The Neumann gap of a polyomino of 15 squares

· · · · · · · A ·
B · · C · D E F G
H I J K L M · · ·
· · · N · O · · ·

With ∂ψ/∂n = 0 on the boundary of these 15 unit squares, the continuum −∇² has λ₁ = 0. Bound λ₂. Where does the comparison with a graph lose?

Bounds are rounded outwards (lower ones down, upper ones up). Widths come from the printed bounds.

Let m be the mean of ψ on a square. Over adjacent pairs, Σ(m − m′)² ≤ ∫|∇ψ|², and the variance within the squares is at most ∫|∇ψ|²/π². Adding the variances between and within them gives 1/λ₂ ≤ 1/a + 1/π², where a is the gap of the squares' graph Laplacian.

The graph is a tree. Join every pair of squares by its path. By Cauchy–Schwarz, 15/a is at most the largest total length of the paths through one link.

link | smaller side | sizes | each side's summed distances to it | total length
LM | ADEFGMO | 7, 8 | 15, 19 | 7×8 + 8×15 + 7×19 = 309
KL | BCHIJKN | 7, 8 | 12, 22 | 7×8 + 8×12 + 7×22 = 306
DM | ADEFG | 5, 10 | 9, 28 | 5×10 + 10×9 + 5×28 = 280
DE | AEFG | 4, 11 | 5, 38 | 4×11 + 11×5 + 4×38 = 251
JK | BHIJ | 4, 11 | 6, 32 | 4×11 + 11×6 + 4×32 = 238
EF | AFG | 3, 12 | 2, 49 | 3×12 + 12×2 + 3×49 = 207
IJ | BHI | 3, 12 | 3, 43 | 3×12 + 12×3 + 3×43 = 201
HI | BH | 2, 13 | 1, 55 | 2×13 + 13×1 + 2×55 = 149
BH | B | 1, 14 | 0, 68 | 14 + 68 = 82
AF | A | 1, 14 | 0, 62 | 14 + 62 = 76
FG | G | 1, 14 | 0, 62 | 14 + 62 = 76
CK | C | 1, 14 | 0, 41 | 14 + 41 = 55
KN | N | 1, 14 | 0, 41 | 14 + 41 = 55
MO | O | 1, 14 | 0, 41 | 14 + 41 = 55

So a ≥ 5/103 and λ₂ ≥ 0.0483. The Laplacian has the diagonal (1, 1, 1, 2, 2, 3, 1, 2, 2, 2, 4, 2, 3, 1, 1). With 0.0665 taken off it, the pivots are 0.934, 0.934, 0.934, 1.93, 1.42, 1.16, 0.069, 0.862, 0.774, 0.641, 1.30, 1.17, −0.200, 1.83, 0.0042. Only M's is negative, so a > 0.0665 and λ₂ ≥ 0.0660. From above, try a bilinear ψ with these corner values:

  ·   ·   ·   ·   ·   ·   · −22 −21   ·
 24  24   ·   7   8 −10 −13 −19 −22 −23
 23  22  16  10   5  −5 −11 −18 −22 −23
 23  21  16  10   5  −4  −6   ·   ·   ·
  ·   ·   ·   7   8  −5  −5   ·   ·   ·

Summed from A to O, ∫|∇ψ|² = (28 + 16 + 60 + 204 + 268 + 76 + 6 + 16 + 184 + 216 + 150 + 544 + 166 + 60 + 10)/6 = 334, ∫ψ² = (15886 + 19468 + 2046 + 3522 + 8506 + 14800 + 18228 + 17830 + 12748 + 6192 + 2100 + 274 + 1600 + 2046 + 904)/36 = 21025/6 and ∫ψ = −1/4. Without its mean, ψ gives λ₂ ≤ 0.0954. On triangles of diameter h, Crouzeix–Raviart elements with Liu's correction, and conforming linear ones, give these lower and upper bounds:

h | edges | lower | upper | width/upper | time
1 | 106 | 0.0736 | 0.0964 | 24% | 10 ms
1/2 | 392 | 0.0794 | 0.0887 | 10% | 20 ms
1/4 | 1504 | 0.0819 | 0.0857 | 4.4% | 50 ms
1/8 | 5888 | 0.0830 | 0.0846 | 1.9% | 0.3 s (also bounding λ₃ to λ₆)

Test each step on an accurate normalized trial state, of energy 0.08378 (uncertified). Its Σ(m − m′)² is 0.06815, which is 81% of that energy. Its means carry 99.4% of the norm, and their Rayleigh quotient on the graph is 0.0686, against a ≈ 0.0665. The largest jumps in m are 0.12 at KL, 0.11 at LM, 0.094 at JK and 0.089 at DE.